Barta bounds for the 8hδ level of Li²⁺ beside an antiproton at R = 10

An electron in ℝ³ has H = −½Δ − 3/r_A + 1/r_B in atomic units, with A and B fixed 10 apart. With ξ = (r_A+r_B)/10 and η = (r_B−r_A)/10, 8hδ is ρ²e^(2iφ)f(ξ)g(η), in cylindrical ρ and φ, where f has 2 nodes and g has 3 nodes. We enclose its energy E without any integral.

Bounds are rounded outwards (lower ones down, upper ones up). Gaps come from the printed bounds.

For E = −(1/50)p², 2r_Ar_B(H−E) acts on fg as the sum of
X = −(ξ²−1)∂² − 6ξ∂ + p²(ξ²−1) − 20ξ and Y = −(1−η²)∂² + 6η∂ + p²(1−η²) − 40η.
X's third eigenvalue α and Y's fourth β grow with p and cancel at 8hδ, so α + β ≥ 0 at some p proves E ≥ −(1/50)p². Barta's inequality, applied between the nodes, keeps them within the ranges of Xf/f and Yg/g for trial functions with the right numbers of nodes. These ratios have poles unless Xf and Yg vanish at the nodes.

From below, take p = 1.243, t = (ξ−1)/(ξ+1) in [0,1), and f = (ξ+1)^(5.0451) e^(−1.243ξ)h(t). Then Xf/f has the term (2.486×8.0451 − 20)ξ ≥ 0.0001186, and the rest is −27.6774 − 35.5432t − [t(1−t)²h″ + (3 + 3.1182t − 11.0902t²)h′]/h. Put h = (t−0.58709)(t−0.741)exp(∫v dt) with v ≈ 1.9360 − 0.8085t, which makes Xf vanish at 0.58709 and 0.741. That makes the rest
−24.3270 − 11.1840t + 20.9374t² − 15.5871t³ + 4.4380t⁴ − 0.6537t⁵,
whose turning and end values are −24.3270 at t = 0, −26.3765 at 0.49, −26.2496 at 0.82 and −26.3764 at 1. Adding the ξ term's 0.0001186, α ≥ −26.377.
Put g = (η+0.0023)(η−0.4894)(η−0.8126)exp(∫v dη) with v = ℓ + (η+0.0023)(η−0.4894)(η−0.8126)(−0.0945), where ℓ ≈ 3.2526 − 0.6046η + 0.1426η² has the least degree that makes Yg vanish at −0.0023, 0.4894 and 0.8126. Then Yg/g = 1.5450 − 40η − 1.5450η² − (1−η²)(9.9371 − 3.6444η + 1.8552η² − 0.9555η³ + 0.1918η⁴ − 0.0502η⁵ + 0.0089η⁶) + 6η(3.2525 − 0.6419η + 0.2654η² − 0.0945η³) − (−34.8845 − 16.8539η + 2.7642η² − 1.3470η³ + 0.567η⁴), the last bracket coming from differentiating the factor (η+0.0023)(η−0.4894)(η−0.8126). That is
26.4925 + 0.0134η − 0.0785η² + 0.2507η³ + 0.5294η⁴ − 0.9053η⁵ + 0.1828η⁶ − 0.0502η⁷ + 0.0089η⁸,
whose turning and end values are 27.8265 at η = −1, 26.4805 at −0.35, 26.5437 at 0.74 and 26.4439 at 1. So β ≥ 26.443, α + β ≥ 0.066, and E ≥ −(1/50)(1.243)² ≥ −0.03091. Here and below, coefficients are shown rounded, but each step and value uses the exact ones.

From above, take p = 1.23, and f = (ξ+1)^(5.13) e^(−1.23ξ)h(t). Then Xf/f has the term (2.46×8.13 − 20)ξ ≤ −0.0002, and the rest is −28.0098 − 36.5769t − [t(1−t)²h″ + (3 + 3.34t − 11.26t²)h′]/h. Put h = (t−0.5957)(t−0.7456)exp(∫v dt) with v ≈ 2.6273 − 1.7793t, which makes Xf vanish at 0.5957 and 0.7456. That makes the rest
−26.8320 − 9.8350t + 35.1520t² − 39.9068t³ + 15.6818t⁴ − 3.1660t⁵,
whose turning and end values are −26.8320 at t = 0, −27.6882 at 0.20, −26.8982 at 0.64 and −28.9060 at 1. Adding the ξ term's −0.0002, α ≤ −26.832.
Put g = (η+0.002)(η−0.49)(η−0.813)exp(∫v dη) with v = ℓ + (η+0.002)(η−0.49)(η−0.813)(−0.188), where ℓ ≈ 3.2523 − 0.5954η + 0.1555η² has the least degree that makes Yg vanish at −0.002, 0.49 and 0.813. Then Yg/g = 1.5129 − 40η − 1.5129η² − (1−η²)(9.9068 − 3.5564η + 2.4871η² − 1.7588η³ + 0.4119η⁴ − 0.1504η⁵ + 0.0353η⁶) + 6η(3.2522 − 0.6698η + 0.4001η² − 0.188η³) − (−34.9098 − 16.3335η + 2.1885η² − 1.9115η³ + 1.128η⁴)
= 26.5159 − 0.5971η − 0.3005η² + 2.5146η³ − 0.1808η⁴ − 1.6084η⁵ + 0.3766η⁶ − 0.1504η⁷ + 0.0353η⁸,
whose turning and end values are 26.2878 at η = −1, 26.0806 at −0.86, 26.6080 at −0.25, 26.3672 at 0.36, 26.6437 at 0.91 and 26.6052 at 1. So β ≤ 26.644, α + β ≤ −0.188, and E ≤ −(1/50)(1.23)² ≤ −0.03025.

At p = 1.243, α's floor −26.377 becomes −29.32 with the node 0.58709 at 0.57709, −42.89 with the node 0.58709 at 0.59709, −62.39 with the node 0.741 at 0.731 and −32.94 with the node 0.741 at 0.751. At p = 1.243, β's floor 26.443 becomes 19.48 with the node −0.0023 at −0.0523, −12.48 with the node −0.0023 at 0.0477, −69.60 with the node 0.4894 at 0.4394, −4.68 with the node 0.4894 at 0.5394, −21.08 with the node 0.8126 at 0.7626, −118.71 with the node 0.8126 at 0.8626 and 26.30 without the coefficient −0.0945. Without (ξ+1)^(5.0451), Xf/f would fall like −12.542ξ and give no bound.

Tuning p, the nodes and the polynomials in the two exponents, of the listed degrees in t and η, gives these bounds on E. It starts from a fit to the finite-difference results below. The slack is how far the floors lie under α and β at the true p.
degrees | lower | upper | gap/(−E) | slack under α, β | time
2, 3 | −0.03087 | −0.03024 | 2.0% | 0.09, 0.09 | 0.1 s
2, 4 | −0.03083 | −0.03046 | 1.2% | 0.09, 0.03 | 0.1 s
3, 5 | −0.030753 | −0.030672 | 0.26% | 0.008, 0.007 | 0.2 s
3, 6 | −0.030750 | −0.030683 | 0.22% | 0.008, 0.002 | 0.2 s
4, 7 | −0.0307447 | −0.0307372 | 0.024% | 0.003, 0.0006 | 0.2 s
5, 9 | −0.0307427 | −0.0307410 | 0.0055% | 0.0003, 6×10⁻⁵ | 0.2 s
6, 11 | −0.03074251 | −0.03074226 | 0.00081% | 0.0001, 5×10⁻⁶ | 0.3 s

Finite differences, uncertified, give E ≈ −0.0307424 and α = −β ≈ −26.51, with f vanishing at t ≈ 0.589 and 0.742 and g vanishing at η ≈ −0.002, 0.489 and 0.813.